Delsarte–Yudin bounds for 6 particles on the sphere S³ with the soft-core repulsion 1/(1 + (r/1.2)³)

N = 6 classical particles lie on the unit sphere in ℝ⁴, and r is the chord between two. The energy E sums 1/(1 + (r/1.2)³) over all 15 pairs, and E₀ is its minimum. Particles may coincide.

Bounds, including those on the energy's second difference in N, are rounded outwards (lower ones down, upper ones up). Gaps and the slack on the trial come from the printed bounds.

Write 1/(1 + (r/1.2)³) as f(t), with t = x·y = 1 − r²/2. The zonal polynomials of S³ are P₁ = t, P₂ = (4t² − 1)/3, P₃ = 2t³ − t, P₄ = (16t⁴ − 12t² + 1)/5, P₅ = (16t⁵ − 16t³ + 3t)/3, … By the addition theorem, each structure factor S_k = 1 + (1/3) Σ_pairs P_k(t) is a sum of squares. For h = Σ c_k P_k,
E = 18 c₀ − 3 h(1) + Σ_pairs (f − h) + 3 Σ_(k≥1) c_k S_k,
so E₀ ≥ 18 c₀ − 3 h(1) if h ≤ f and c₁, c₂, … ≥ 0. Numerically f = 0.440 + 0.403 P₁ + 0.179 P₂ + 0.0359 P₃ − 0.0143 P₄ − 0.0194 P₅ − 0.0125 P₆ + … The negative P₄ term rules out h = f.

Linear programs find h, and interval arithmetic proves h ≤ f. The dual optimum (uncertified) gives a particle w partners at each contact point t, and its first negative S_k shows the least degree worth trying next.
degree | t (w) with w ≥ 0.01 | f(t) | lower bound | next S_k ≤ −0.002 (k ≤ 20) | seconds
1 | −0.2 (5) | 0.317 | 4.759 | S₂ = −0.40 | 0.04
2 | −1 (0.43), −0.125 (4.6) | 0.178, 0.339 | 4.8723 | – | 0.04

The best of 300 descents has, numerically, the same distances around every particle. Its pairs lie at t = −1/2 (×6), 0 (×9), where f = 0.2496, 0.3792. Its S_k start 0, 0, 1.5, 1.2, 1.0, 0.86. Its verified energy gives 4.8723 ≤ E₀ ≤ 4.9106. Random positions average 6.606, so the correlation energy (the amount that the upper bound saves) is 1.695. Relative to the correlation energy, the gap is 8.9% at degree 1 and 2.3% at 2.

A short certificate is exactly
h = 0.4106 + 0.331 P₁ + 0.098 P₂,
with h ≤ f proved on 9 subintervals. It has h(1) = 0.8396 against f(1) = 1, so E₀ ≥ 4.8720. Its slack on the trial is 0.0386. From unrounded values, the S_k supply under 0.1% of that. The table shares out the rest, assigning the trial's pairs to the nearest local minimum of f − h.
t | P₁, P₂ | f | h | pairs | share of slack
−1 | −1, 1 | 0.1776 | 0.1776 | 0 | 0%
−0.127 | −0.127, −0.312 | 0.3380 | 0.3380 | 15 | over 99.9%
1 | 1, 1 | 1.0000 | 0.8396 | 0 | 0%

The same h gives E₀ ≥ 0.2053N² − 0.4198N for every N.
N | lower | upper
4 | 1.6056 | 1.7046
5 | 3.03350 | 3.04180
6 | 4.8720 | 4.9106
7 | 7.1211 | 7.1719
8 | 9.7808 | 9.8124
With the best bounds for 6, this puts E₀(7) − 2E₀(6) + E₀(5) between 0.33 and 0.47.